Contact wells on a ring

(a) A particle on a ring of length 3 has H = −d²/dx² − Σgᵢδ(x − xᵢ) (ħ²/2m = 1), with g = (3/2, 1/2) at the points 0, 1. Enclose the lowest energy E₀.
(b) As in (a), with g = (2, 1/2).
(c) As in (a), with g = (3, 1/2).

Bounds are rounded outwards (lower ones down, upper ones up). Gaps and percentages come from the rounded numbers as printed.

(a) At fixed values v on the wells, the least ∫(ψ′² + κ²ψ²) is κv·Mv. A stretch of length L adds coth κL to M's diagonal at both ends and −1/sinh κL between them. So E₀ ≥ −κ² exactly when κM − diag g ≥ 0, and as no off-diagonal entry is positive it is enough that κ(Mv)ᵢ ≥ gᵢvᵢ for one positive v. Rational e^κ makes M rational.

κ = ln(7/2) gives (coth, 1/sinh) = (53/45, 28/45) for L = 1 and (2417/2385, 392/2385) for L = 2. With v = (1, 1),
  (670/477) ln(7/2) ≥ 3/2, as (Mv)₁ = 1742/795 − 1876/2385 = 670/477
  (670/477) ln(7/2) ≥ 1/2, as (Mv)₂ = −1876/2385 + 1742/795 = 670/477
so E₀ ≥ −ln²(7/2) > −1.570.

κ = ln(8/3) gives (coth, 1/sinh) = (73/55, 48/55) for L = 1 and (4177/4015, 1152/4015) for L = 2. With v = (3, 2),
  (1746/365) ln(8/3) ≥ 9/2, as (Mv)₁ = 28518/4015 − 9312/4015 = 1746/365
  (5044/4015) ln(8/3) ≥ 1, as (Mv)₂ = −13968/4015 + 19012/4015 = 5044/4015
so E₀ ≥ −ln²(8/3) > −0.963.

κ = ln(5/2) gives (coth, 1/sinh) = (29/21, 20/21) for L = 1 and (641/609, 200/609) for L = 2. Then v = (2, 1) has Mv = (104/29, −26/203), and κv·Mv = (208/29 − 26/203) ln(5/2) < 6 + 1/2 = Σgv². So E₀ ≤ −ln²(5/2) < −0.839.

So −0.963 ≤ E₀ ≤ −0.839, a gap of 14% of |E₀|. Numerically (uncertified) E₀ ≈ −0.8837. On the same scale the lower bounds −1.570 and −0.963 miss it by 78% and 9.0%, and the upper by 5.1%.

(b) κ = ln 4 gives (coth, 1/sinh) = (17/15, 8/15) for L = 1 and (257/255, 32/255) for L = 2. With v = (1, 1),
  (126/85) ln 4 ≥ 2, as (Mv)₁ = 182/85 − 56/85 = 126/85
  (126/85) ln 4 ≥ 1/2, as (Mv)₂ = −56/85 + 182/85 = 126/85
so E₀ ≥ −ln²4 > −1.922.

κ = ln(10/3) gives (coth, 1/sinh) = (109/91, 60/91) for L = 1 and (10081/9919, 1800/9919) for L = 2. With v = (2, 1),
  (35584/9919) ln(10/3) ≥ 4, as (Mv)₁ = 43924/9919 − 8340/9919 = 35584/9919
  (5282/9919) ln(10/3) ≥ 1/2, as (Mv)₂ = −16680/9919 + 21962/9919 = 5282/9919
so E₀ ≥ −ln²(10/3) > −1.450.

κ = ln 3 gives (coth, 1/sinh) = (5/4, 3/4) for L = 1 and (41/40, 9/40) for L = 2. Then v = (2, 1) has Mv = (143/40, 13/40), and κv·Mv = (143/20 + 13/40) ln 3 < 8 + 1/2 = Σgv². So E₀ ≤ −ln²3 < −1.206.

So −1.450 ≤ E₀ ≤ −1.206, a gap of 19% of |E₀|. Numerically (uncertified) E₀ ≈ −1.2714. On the same scale the lower bounds −1.922 and −1.450 miss it by 51% and 14%, and the upper by 5.1%.

(c) κ = ln 7 gives (coth, 1/sinh) = (25/24, 7/24) for L = 1 and (1201/1200, 49/1200) for L = 2. With v = (1, 1),
  (171/100) ln 7 ≥ 3, as (Mv)₁ = 817/400 − 133/400 = 171/100
  (171/100) ln 7 ≥ 1/2, as (Mv)₂ = −133/400 + 817/400 = 171/100
so E₀ ≥ −ln²7 > −3.79.

κ = ln 5 gives (coth, 1/sinh) = (13/12, 5/12) for L = 1 and (313/312, 25/312) for L = 2. With v = (3, 1),
  (899/156) ln 5 ≥ 9, as (Mv)₁ = 651/104 − 155/312 = 899/156
  (31/52) ln 5 ≥ 1/2, as (Mv)₂ = −155/104 + 217/104 = 31/52
so E₀ ≥ −ln²5 > −2.60.

κ = ln(9/2) gives (coth, 1/sinh) = (85/77, 36/77) for L = 1 and (6577/6545, 648/6545) for L = 2. Then v = (2, 1) has Mv = (23896/6545, 6386/6545), and κv·Mv = (47792/6545 + 6386/6545) ln(9/2) < 12 + 1/2 = Σgv². So E₀ ≤ −ln²(9/2) < −2.26.

So −2.60 ≤ E₀ ≤ −2.26, a gap of 14% of |E₀|. Numerically (uncertified) E₀ ≈ −2.398. On the same scale the lower bounds −3.79 and −2.60 miss it by 58% and 8.4%, and the upper by 5.8%.